Temple's bound for an excited level of BeHe₄H₂¹³⁺ as a piece of the face-centred cubic lattice

Nuclei 1–7, of charges 1, 2, 2, 1, 2, 2, 4, are fixed at (0,0,0), (0,1,1), (1,0,1), (1,1,2), (1,2,1), (2,1,1) and (2,2,2), in units of 0.8/√2. An electron in ℝ³, at distances r₁, …, r₇ from them, has H = −½Δ − 1/r₁ − 2/r₂ − 2/r₃ − 1/r₄ − 2/r₅ − 2/r₆ − 4/r₇ in atomic units. We enclose the lowest level E that transforms like x−y under Cs, about the centroid, from a trial function's mean ⟨H⟩ and variance σ².

Bounds are rounded outwards (lower ones down, upper ones up), and gaps come from the printed numbers. Each basis's ⟨H⟩ and Eckart's numerator are rounded up, and ρ and Eckart's denominator down.

The point group Cs makes the sites within {2,3} and {5,6} equivalent. The distances, which the sums use unrounded, are
site | to 1 | to 2 | to 3 | to 4 | to 5 | to 6 | to 7 | others' charge/distance, summed
1 | 0 | 0.8 | 0.8 | 1.39 | 1.39 | 1.39 | 1.96 | 10.6
2 | 0.8 | 0 | 0.8 | 0.8 | 0.8 | 1.13 | 1.39 | 12.2
4 | 1.39 | 0.8 | 0.8 | 0 | 0.8 | 0.8 | 0.8 | 15.7
5 | 1.39 | 0.8 | 1.13 | 0.8 | 0 | 0.8 | 0.8 | 13.7
7 | 1.96 | 1.39 | 1.39 | 0.8 | 0.8 | 0.8 | 0 | 9.65

All trial functions below have E's symmetry. If ρ is at most the next level of that symmetry, then ⟨(H−E)(H−ρ)⟩ ≥ 0, so E ≥ ⟨H⟩ − σ²/(ρ − ⟨H⟩) once ⟨H⟩ < ρ. Birman–Schwinger with N Sturmian shells on each of the 7 sites and a bounded tail certifies these floors under the first three such levels:
N | lowest | second | third | time
2 | −18.2 | −17.6 | −14.5 | 50 ms
4 | −13.4 | −10.8 | −8.85 | 60 ms
6 | −13.1 | −10.1 | −8.32 | 0.2 s
8 | −13.1 | −10.00 | −8.27 | 0.7 s
10 | −13.00 | −9.966 | −8.247 | 3.0 s
So take ρ = −9.97.

As a first trial function u, add up
2e^(−1.2rᵢ²) + 6e^(−6rᵢ²) + e^(−40rᵢ²) for i = 2, and its negative for i = 3;
5e^(−1.2rᵢ²) + 10e^(−6rᵢ²) + 2e^(−40rᵢ²) for i = 5, and its negative for i = 6.
With T = −½Δ and V = T − H, normalized u has ⟨T⟩ = 5.36, ⟨V⟩ = 17.90, ‖Tu‖² = 61.1, 2⟨Tu,Vu⟩ = 256.5 and ⟨V²⟩ = 363.6. So ⟨H⟩ is in [−12.54, −12.53] and σ² = ‖Hu‖² − ⟨H⟩² ≈ 61.1 − 256.5 + 363.6 − 157.2, from unrounded integrals, is at most 11.0, which gives E ≥ −12.54 − 11.0/2.56 ≥ −16.9.

Now give each site Gaussians with exponents 0.12×2.5ʲ, j = 0–32 for s, 0–16 for p, 0–7 for d and 2–5 for f, and keep their combinations of that symmetry; the interval integrals take 65 s. Temple uses the Ritz vector, and Lehmann's bound is Temple's maximized over the basis, which grows in j or in angular momentum, whichever gives the smaller σ². The split is the percentage of σ² within 0.03 of a site, from 0.03 to 0.3, and beyond 0.3 (uncertified).
basis | size | ⟨H⟩ | σ² ≤ | split | Temple | Lehmann | its gap/(−E)
s, j≤4 | 10 | −12.60 | 13.8 | 31/50/19 | −17.9 | −17.1 | 35%
s, j≤7 | 16 | −12.70 | 7.34 | 58/19/23 | −15.4 | −15.1 | 18%
s, j≤11 | 24 | −12.70 | 3.35 | 28/20/52 | −14.0 | −13.8 | 8.5%
sp, j≤11 | 132 | −12.975 | 1.02 | 82/6/12 | −13.32 | −13.29 | 2.4%
sp, j≤16 | 187 | −12.9751 | 0.268 | 34/22/44 | −13.065 | −13.045 | 0.54%
spd, j≤16 | 315 | −12.9796 | 0.0923 | 91/3/6 | −13.011 | −13.010 | 0.23%
spd, j≤21 | 325 | −12.97966 | 0.0176 | 53/14/33 | −12.9856 | −12.9849 | 0.040%
spdf, j≤21 | 417 | −12.97976 | 0.00916 | 94/2/4 | −12.9829 | −12.9828 | 0.023%
spdf, j≤26 | 427 | −12.979768 | 0.00144 | 62/12/26 | −12.98025 | −12.98021 | 0.0034%
spdf, j≤32 | 439 | −12.979768 | 0.000630 | 12/28/60 | −12.97998 | −12.97995 | 0.0014%
In the last row Temple's bound is 0.000630/3.01 ≈ 0.00021 under ⟨H⟩, and beats the Sturmian floor −13.00.

Raising the top exponent from 2.7×10⁷ to 2.7×10⁹ divides σ² by 6.4 and lifts Temple's bound by 0.0027, while the unrounded ⟨H⟩ moves by less than 10⁻⁹. A missing cusp costs variance in proportion to (charge × ψ)² at the site. The best ψ has |ψ| < 0.0001 at {1}, |ψ| = 0.88 at {2,3}, |ψ| < 0.0001 at {4}, |ψ| = 1.5 at {5,6} and |ψ| < 0.0001 at {7}, which, counting every site, predicts shares of <1%, 26%, <1%, 74% and <1%; within 0.03 of the sites, the row spdf, j≤21 has <1%, 25%, <1%, 75% and <1%.

Leaving out some of the 439 functions moves the two unrounded bounds as follows:
left out | ⟨H⟩ rises by | Lehmann falls by
j>11 | 1.1×10⁻⁵ | 0.26
exponents up to 0.3 | −3.1×10⁻⁸ | 2.7×10⁻⁶
p | 0.0059 | 0.054
d | 0.0016 | 0.020
f | 0.00011 | 0.0021
those on {1} | 6.8×10⁻⁶ | 0.00014
those on {2,3} | 0.041 | 0.026
those on {4} | 0.00023 | 0.0047
those on {5,6} | 0.13 | 0.29
those on {7} | 0.0043 | 0.011

The second level's floor from N = 2, −17.6, is under E itself and can't serve as ρ. With ρ = −10.8 from N = 4, Temple's last gap would be 0.00029 in place of 0.00021. Lehmann's method with two levels under ρ = −8.25 gives E ≥ −12.97988. Its floor for the second level of this symmetry, with the second Ritz value, puts that level in [−9.94038, −9.94012], which is [3.03938, 3.03976] above E. By Eckart's inequality, at most (⟨H⟩ − E)/(ρ − E) ≤ 0.00012/3.00 ≤ 4.0×10⁻⁵ of the last Ritz vector's squared norm lies outside the true state. Altogether −12.97988 ≤ E ≤ −12.979768.